Testing the harmonic approximation for a well between two plateaus

(a) A particle on the line has H = −d²/dx² + V with V = 4 tanh³x + 8 tanh²x (ħ²/2m = 1). E₀ is its lowest energy. Let C be the estimate of E₀ from the harmonic approximation at the minimum of V. Prove or refute the claim E₀ ≥ C.
(b) As in (a), with V = 4 tanh³x + 12 tanh²x.
(c) As in (a), with V = 4 tanh³x + 20 tanh²x.

Bounds are rounded outwards (lower ones down, upper ones up), and in the proof C is rounded towards E₀. Gaps and percentages come from the rounded numbers as printed.

(a) Put t = tanh x ∈ (−1, 1), so that t′ = 1 − t² and V = 4t³ + 8t², which tends to 4 on the left and 12 on the right.

V has its least value 0 at t = 0, where its second derivative in x is 16. So C = √8 = 2√2 > 2.828.

Take ψ = φ = e^(−x/3) sech²x, so that ψ′/φ = −2t − 1/3. Averaging over the normalized φ², (n + 4)⟨tⁿ⁺¹⟩ = n⟨tⁿ⁻¹⟩ − (2/3)⟨tⁿ⟩, so ⟨t⟩ = −1/6, ⟨t²⟩ = 2/9 and ⟨t³⟩ = −13/162. Then
  kinetic = ⟨4t² + 4t/3 + 1/9⟩ = 8/9 − 2/9 + 1/9 = 7/9
  potential = ⟨4t³ + 8t²⟩ = −26/81 + 16/9 = 118/81
and E₀ ≤ 7/9 + 118/81 = 181/81 < 2.235. That is less than C, so the claim is false.

A valid lower bound. For real W(x), integrating ‖ψ′ + Wψ‖² by parts gives H = A†A + U, with A = d/dx + W and U = V + W′ − W². As A†A ≥ 0, E₀ ≥ inf U, and a number lies under U if the difference can be written with no negative term. With W = bt³ + at, U = −b²t⁶ − (2ab + 3b)t⁴ + 4t³ + (−a² − a + 3b + 8)t² + a, and inf U is largest near a = 1.85 and b = −0.461. For W = 9t/5 − 2t³/5,
  W′ = 6t⁴/5 − 3t² + 9/5 and W² = 4t⁶/25 − 36t⁴/25 + 81t²/25
  U = −4t⁶/25 + 66t⁴/25 + 4t³ + 44t²/25 + 9/5
  U − 9/5 = −4t⁶/25 + 66t⁴/25 + 4t³ + 44t²/25 = (25/11)t²(t + 22/25)² + (4/25)t⁴(t + 1)(1 − t) + 57t⁴/275 ≥ 0
so E₀ ≥ 9/5 = 1.8.

So 1.800 ≤ E₀ ≤ 2.235, a gap of 24% of the binding energy (1.79 below the continuum at 4). Numerically (uncertified) E₀ ≈ 2.2128. On the same scale the lower bound misses it by 23%, and the upper by 1.2%. C ≈ 2.8284 lies above the numerical E₀ by 34% of that scale.

(b) Put t = tanh x ∈ (−1, 1), so that t′ = 1 − t² and V = 4t³ + 12t², which tends to 8 on the left and 16 on the right.

V has its least value 0 at t = 0, where its second derivative in x is 24. So C = √12 = 2√3 > 3.464.

Take ψ = φ = e^(−x/4) sech³x, so that ψ′/φ = −3t − 1/4. Averaging over the normalized φ², (n + 6)⟨tⁿ⁺¹⟩ = n⟨tⁿ⁻¹⟩ − (1/2)⟨tⁿ⟩, so ⟨t⟩ = −1/12, ⟨t²⟩ = 25/168 and ⟨t³⟩ = −27/896. Then
  kinetic = ⟨9t² + 3t/2 + 1/16⟩ = 75/56 − 1/8 + 1/16 = 143/112
  potential = ⟨4t³ + 12t²⟩ = −27/224 + 25/14 = 373/224
and E₀ ≤ 143/112 + 373/224 = 659/224 < 2.942. That is less than C, so the claim is false.

A valid lower bound. With W = bt³ + at, U = −b²t⁶ − (2ab + 3b)t⁴ + 4t³ + (−a² − a + 3b + 12)t² + a, and inf U is largest near a = 2.63 and b = −0.409. For W = 13t/5 − 2t³/5,
  W′ = 6t⁴/5 − 19t²/5 + 13/5 and W² = 4t⁶/25 − 52t⁴/25 + 169t²/25
  U = −4t⁶/25 + 82t⁴/25 + 4t³ + 36t²/25 + 13/5
  U − 13/5 = −4t⁶/25 + 82t⁴/25 + 4t³ + 36t²/25 = (25/9)t²(t + 18/25)² + (4/25)t⁴(t + 1)(1 − t) + 77t⁴/225 ≥ 0
so E₀ ≥ 13/5 = 2.6.

So 2.600 ≤ E₀ ≤ 2.942, a gap of 12% of the zero-point energy. Numerically (uncertified) E₀ ≈ 2.9331. On the same scale the lower bound misses it by 11%, and the upper by 0.30%. C ≈ 3.4641 lies above the numerical E₀ by 18% of that scale.

(c) Put t = tanh x ∈ (−1, 1), so that t′ = 1 − t² and V = 4t³ + 20t², which tends to 16 on the left and 24 on the right.

V has its least value 0 at t = 0, where its second derivative in x is 40. So C = √20 = 2√5 > 4.47.

Take ψ = φ = sech⁴x, so that ψ′/φ = −4t. Averaging over the normalized φ², (n + 8)⟨tⁿ⁺¹⟩ = n⟨tⁿ⁻¹⟩, so ⟨t²⟩ = 1/9 and ⟨t³⟩ = 0. Then
  kinetic = ⟨16t²⟩ = 16/9
  potential = ⟨4t³ + 20t²⟩ = 20/9
and E₀ ≤ 16/9 + 20/9 = 4. That is less than C, so the claim is false.

A valid lower bound. With W = bt³ + at, U = −b²t⁶ − (2ab + 3b)t⁴ + 4t³ + (−a² − a + 3b + 20)t² + a, and inf U is largest near a = 3.75 and b = −0.360. For W = 15t/4 − t³/2,
  W′ = 3t⁴/2 − 21t²/4 + 15/4 and W² = t⁶/4 − 15t⁴/4 + 225t²/16
  U = −t⁶/4 + 21t⁴/4 + 4t³ + 11t²/16 + 15/4
  U − 37/10 = −t⁶/4 + 21t⁴/4 + 4t³ + 11t²/16 + 1/20 = (t + 1/2)²[(4779/2480)(t − 155/531)² + t²(t + 1)(1/2 − t/4) + 817t²/310] + (1445/3776)(t + 13/85)² ≥ 0
so E₀ ≥ 37/10 = 3.7.

So 3.70 ≤ E₀ ≤ 4.00, a gap of 7.5% of the zero-point energy. Numerically (uncertified) E₀ ≈ 3.976. On the same scale the lower bound misses it by 6.9%, and the upper by 0.60%. C ≈ 4.472 lies above the numerical E₀ by 12% of that scale.